Local energies for the three-state quantum Potts model on the complete graph of five sites

The bonds ⟨ij⟩ are 1–2, 1–3, 1–4, 1–5, 2–3, 2–4, 2–5, 3–4, 3–5, 4–5. Each site has one of three colours. A bond with equal colours has energy J, and each change of one site's colour has amplitude −h. Enclose the lowest eigenvalue E₀ for
  (a) J = −3; h = 2
  (b) J = −1; h = 2

Bounds are rounded outwards (lower ones down, upper ones up). Percentages come from the rounded numbers as printed.

(a) No off-diagonal element is positive, so by Perron–Frobenius some ground state is nonnegative and has every symmetry. Up to the site permutations (1 2 3 4 5) and (1 2), and renaming the colours, the amplitudes (with their weights) are ψ₁ on AAAAA (3), ψ₂ on AAAAB (30), ψ₃ on AAABB (60), ψ₄ on AAABC (60), ψ₅ on AABBC (90). The weight w counts the configurations that share an amplitude. H is symmetric for the squared norm Σ wψ², and ⟨H⟩ = Σ wψ(Hψ)/Σ wψ². On the amplitudes, H acts as
  (Hψ)₁ = −30ψ₁ − 20ψ₂
  (Hψ)₂ = −2ψ₁ − 20ψ₂ − 8ψ₃ − 8ψ₄
  (Hψ)₃ = −4ψ₂ − 18ψ₃ − 4ψ₄ − 6ψ₅
  (Hψ)₄ = −4ψ₂ − 4ψ₃ − 9ψ₄ − 12ψ₅
  (Hψ)₅ = −4ψ₃ − 8ψ₄ − 14ψ₅
The row sums are −50, −38, −32, −29, −26, so E₀ ≥ −50 (Gershgorin).

For any positive ψ, the lowest level is a weighted average of the entry-by-entry ratios Hψ/ψ, as the overlap of ψ with that nonnegative ground state shows. So the least ratio is a lower bound (Barta), while ⟨H⟩ is an upper bound. ψ = (6, 2, 1, 1, 1) gives Hψ = (−220, −68, −36, −33, −26), with ratios of about −36.67, −34, −36, −33, −26. The least gives E₀ ≥ −110/3 ≥ −36.6667, and ⟨H⟩ = (−3960 − 4080 − 2160 − 1980 − 2340)/(108 + 120 + 60 + 60 + 90) = −2420/73 ≤ −33.1506.

ψ = (73, 17, 7, 6, 4) gives Hψ = (−2530, −590, −242, −198, −132), with ratios of about −34.66, −34.71, −34.57, −33, −33. The least gives E₀ ≥ −590/17 ≥ −34.7059, and ⟨H⟩ = (−554070 − 300900 − 101640 − 71280 − 47520)/(15987 + 8670 + 2940 + 2160 + 1440) ≤ −34.4715.

Hence −34.7059 ≤ E₀ ≤ −34.4715, a gap of 5.2% of the trial energy's depth below the best unsymmetrized configuration (at −30). Numerically (uncertified) E₀ ≈ −34.4976, so the lower bound has 89% of the slack.

(b) Now
  (Hψ)₁ = −10ψ₁ − 20ψ₂
  (Hψ)₂ = −2ψ₁ − 8ψ₂ − 8ψ₃ − 8ψ₄
  (Hψ)₃ = −4ψ₂ − 10ψ₃ − 4ψ₄ − 6ψ₅
  (Hψ)₄ = −4ψ₂ − 4ψ₃ − 3ψ₄ − 12ψ₅
  (Hψ)₅ = −4ψ₃ − 8ψ₄ − 10ψ₅
The row sums are −30, −26, −24, −23, −22, so E₀ ≥ −30.

ψ = (6, 4, 3, 3, 3) gives Hψ = (−140, −92, −76, −73, −66), with ratios of about −23.33, −23, −25.33, −24.33, −22. The least gives E₀ ≥ −76/3 ≥ −25.3334, and ⟨H⟩ = (−2520 − 11040 − 13680 − 13140 − 17820)/(108 + 480 + 540 + 540 + 810) = −9700/413 ≤ −23.4866.

ψ = (19, 13, 11, 10, 9) gives Hψ = (−450, −310, −256, −234, −214), with ratios of about −23.68, −23.85, −23.27, −23.4, −23.78. The least gives E₀ ≥ −310/13 ≥ −23.8462, and ⟨H⟩ = (−25650 − 120900 − 168960 − 140400 − 173340)/(1083 + 5070 + 7260 + 6000 + 7290) ≤ −23.5647.

ψ = (67, 45, 37, 34, 31) gives Hψ = (−1570, −1062, −872, −802, −730), with ratios of about −23.43, −23.6, −23.57, −23.59, −23.55. The least gives E₀ ≥ −118/5 = −23.6, and ⟨H⟩ = (−315570 − 1433700 − 1935840 − 1636080 − 2036700)/(13467 + 60750 + 82140 + 69360 + 86490) ≤ −23.5673.

Hence −23.6 ≤ E₀ ≤ −23.5673, a gap of 0.24% of the trial energy's depth below the best unsymmetrized configuration (at −10). Numerically E₀ ≈ −23.5674, so the lower bound has over 99% of the slack.